Jaynes–Cummings–Hubbard model on the chain at filling 1/2

Each site of the infinite chain holds any number of photons a, and one two-level atom with lowering operator σ, so that n = a†a + σ†σ counts excitations. A site has 2 neighbours.
H = −Σ_⟨ij⟩ K_ij + Σ u_i, with K_ij = a_i†a_j + h.c. and u = −12(a†σ + σ†a).
Bound e, the lowest energy per site at mean density ⟨n⟩ = 1/2.

Bounds and percentage ranges are rounded outwards (lower ends down, upper ends up). Gaps and other percentages come from the printed numbers.

Anderson's bound writes H as a sum of overlapping cluster Hamiltonians h, each at least its lowest level. A chemical potential handles the density: replacing u by v = u + 12n shifts e by 6. Each h conserves N = Σ n, so small N can be diagonalized (levels at or near the minimum are rounded down, to certified floors). For the tail of large N, h is bounded by a sum of one-site floors, since ±K_ij ≤ n_i + n_j, and a tangent to the lower polariton, −12√n, gives u ≥ −27/4 − (16/3)n.
A bond has h = −K₁₂ + ½(v₁ + v₂). On |σ, σ⟩, |a, σ⟩, |a, a⟩, |aσ, 0⟩, |a², 0⟩ (symmetrized) it is [12, −6√2, 0, 0, 0; −6√2, 12, −6√2, −1, 0; 0, −6√2, 12, 0, −2; 0, −1, 0, 12, −6√2; 0, 0, −2, −6√2, 12]. For N = 0…2 the lowest levels are 0, −0.5208, −0.3845. For whole n the floor is (7/3)n − 3.375 ≥ 2.3n − 3.375 on each end, so h ≥ 2.3N − 6.75, which is at least 0.15 from N = 3 on. So e ≥ −6 − 0.5208 ≥ −6.5208.

Trial states bound e from above. The best Gutzwiller product of one-site states that was found has probabilities P(0), P(1), … ≈ 0.509, 0.482, 0.009, <0.001, … with |⟨a⟩| = 0.44 and |⟨σ⟩| = 0.37. From its unrounded amplitudes, on-site energy −5.92736 and hopping −0.38871 give e ≤ −6.3160. Products of clusters of 2 sites, holding 1/2 of the bonds, give −6.3386. Matrix-product states of bond dimension 2, 4, 8 and 12 give −6.3709, −6.3768, −6.3775 and −6.3777.

In the table, a cluster's bonds first have equal weights within a class, each with its share of its ends. Then each u, n and bond gets its own weight. The chemical potential is optimized for every entry. Sectors up to the listed N are certified one by one, on symmetric states, which hold the lowest level by Perron–Frobenius. A star is all the bonds at one site. An asterisk means that the tail's floor is reached, so a higher N could do better. Gaps from the reweighted bounds to −6.3777 are relative to T = 0.435, the size of the hopping energy in the matrix-product state.
clusters | sites | N ≤ | states in the largest sector | e ≥ (equal) | e ≥ (reweighted) | gap | seconds
bonds | 2 | 18 | 37 | −6.5208 | −6.5208 | 33% | 0.1
stars | 3 | 5 | 56 | −6.4146 | −6.4146 | 8.5% | 0.3
4 consecutive sites | 4 | 12 | 2348 | −6.4224 | −6.4129 | 8.1% | 2
5 consecutive sites | 5 | 15 | 34614 | −6.3993 | −6.3941 | 3.8% | 13
6 consecutive sites | 6 | 13 | 104910 | −6.4035 | −6.3956* | 4.1% | 55
7 consecutive sites | 7 | 12 | 298609 | −6.7832* | −6.3899* | 2.8% | 140

For the 7 consecutive sites, leaving the weights of n, of u or of the bonds unoptimized gives −6.3940, −6.3958 or −6.3935. With all weights free, also making equivalent sites agree on every P(n) up to n = 4 gives −6.3871. Thus −6.3871 ≤ e ≤ −6.3777, and the Gutzwiller bound is too high by 14% to 17% of T.

With the hopping scaled by s, using reweighted 4 consecutive sites:
s | e ≥ | Gutzwiller e ≤
1/4 | −6.0924 | −6.0662
1/2 | −6.1923 | −6.1405
3/4 | −6.2993 | −6.2236
5/4 | −6.5327 | −6.4179
3/2 | −6.6581 | −6.5290
2 | −6.9243 | −6.7761
As e is concave in s, the true hopping energy at s = 1 is at least (−6.9243 + 6.3777)/1 = −0.5466 and at most (−6.3777 + 6.0924)/0.75 = −0.3804.